Hydrogen in a spherical cavity: hypervirial bounds

In atomic units, H = −½∇² − 1/r acts in the 3D continuum region r < 2, with ψ = 0 at r = 2. Use moments of the density to locate E, the lowest level with ℓ = 1, and its force on the wall at r = R = 2, meaning −∂E/∂R at fixed potential. Levels are counted within that sector.

Bounds, including intermediate ones, are rounded outwards (lower ones down, upper ones up). Gaps come from the printed numbers.

With r = 2x and e = 8E, u = r × (radial function) obeys −u″ + Qu = eu, where Q = 2/x² − 4/x. Let ∫u² dx = 1 and w = u′(1)². For g(0) = 0, the commutator with g∂ + ∂g gives ⟨Dg⟩ = g(1)w, where Dg = ½g‴ + 2(e − Q)g′ − Q′g. So
  g = x: w = 2e + 4⟨1/x⟩
  g = x²: w = 4e⟨x⟩ − 4⟨1/x⟩ + 12
  g = x³: w = 6e⟨x²⟩ − 5 + 20⟨x⟩
  g = x⁴: w = 8e⟨x³⟩ + 28⟨x²⟩
  g = x⁵: w = 10e⟨x⁴⟩ + 14⟨x²⟩ + 36⟨x³⟩
  g = x⁶: w = 12e⟨x⁵⟩ + 40⟨x³⟩ + 44⟨x⁴⟩
  g = x⁷: w = 14e⟨x⁶⟩ + 81⟨x⁴⟩ + 52⟨x⁵⟩
  g = x⁸: w = 16e⟨x⁷⟩ + 140⟨x⁵⟩ + 60⟨x⁶⟩
If Dg > 0 inside and g(1) ≤ 0, the two sides have opposite signs, so no level has that e. Dg is linear in e, so checking two energies excludes all between. The windows below are placed knowing the levels, from local-energy bounds.

Removing the wall at r = 2 lowers every level, to the Coulomb level n = 1 + 1 = 2, so E ≥ −1²/(2·2²) = −0.1250. The search therefore starts at e = −1.

g = x − 3x² + 2x³ has g(1) = 0 and
  x·Dg = e(2x − 12x² + 12x³) + 16 − 46x + 40x².
At e = −1 that is 16 − 48x + 52x² − 12x³, whose coefficients of x^j(1 − x)^(3 − j) are 16, 0, 4, 8.
At e = 5 that is 16 − 36x − 20x² + 60x³, which stays above 0.093 on 0 < x < 1, coming closest near x = 0.57.
This excludes −1 ≤ e ≤ 5.

g = 2x + x² + 8x³ − 52x⁴ + 63x⁵ − 22x⁶ has g(1) = 0 and
  x·Dg = e(4x + 4x² + 48x³ − 416x⁴ + 630x⁵ − 264x⁶) + 4 − 28x + 160x² − 574x³ + 1388x⁴ − 968x⁵.
At e = 5 that is 4 − 8x + 180x² − 334x³ − 692x⁴ + 2182x⁵ − 1320x⁶, which stays above 3.9 on 0 < x < 1, coming closest near x = 0.02.
At e = 8 that is 4 + 4x + 192x² − 190x³ − 1940x⁴ + 4072x⁵ − 2112x⁶, which stays above 1.1 on 0 < x < 1, coming closest near x = 0.59.
This excludes 5 ≤ e ≤ 8.

g = x + x² − 46x³ + 524x⁵ − 1128x⁶ + 901x⁷ − 253x⁸ has g(1) = 0 and
  x·Dg = e(2x + 4x² − 276x³ + 5240x⁵ − 13536x⁶ + 12614x⁷ − 4048x⁸) + 242x − 920x² + 7336x³ − 26256x⁴ + 23349x⁵ + 11432x⁶ − 15180x⁷.
At e = 22 that is 286x − 832x² + 1264x³ − 26256x⁴ + 138629x⁵ − 286360x⁶ + 262328x⁷ − 89056x⁸, which stays above 1.7x on 0 < x < 1, coming closest near x = 0.71.
At e = 30 that is 302x − 800x² − 944x³ − 26256x⁴ + 180549x⁵ − 394648x⁶ + 363240x⁷ − 121440x⁸, which stays above 2x on 0 < x < 1, coming closest near x = 0.79.
This excludes 22 ≤ e ≤ 30.

Local-energy bounds show that the lowest level is the only one between e = 8 and 22, with the next Δ ≈ 37.5 higher. For each degree of g, linear programs extend chains of excluded windows inwards from those two values until the steps become small, each aimed part of the way to the known level and checked exactly. On what is left, any g with g(1) = 1 puts w between the extremes of Dg.
degree | new windows | e ≥ | e ≤ | gap/Δ | w ≥ | w ≤ | seconds
4 | 0 | 8 | 22 | 0.37 | 23 | 54 | 0.06
6 | 2 | 9 | 22 | 0.35 | 26 | 53 | 0.1
8 | 17 | 12.32 | 13.23 | 0.024 | 32.4 | 34.3 | 0.4
10 | 15 | 12.575 | 12.627 | 0.0014 | 32.92 | 33.04 | 0.5
12 | 18 | 12.6072 | 12.6108 | 9.6e-5 | 32.9930 | 33.0006 | 0.7
The best of these give 1.57590 ≤ E ≤ 1.57635, and the force w/(2R³) = w/16 lies between 2.06206 and 2.06254.

The eigenfunction has e ≈ 12.61, ⟨1/x⟩ ≈ 1.945, ⟨x⟩ ≈ 0.5705 and ⟨x²⟩ ≈ 0.3514 (uncertified), so the first relation reads w ≈ 25.22 + 7.78 ≈ 33.0.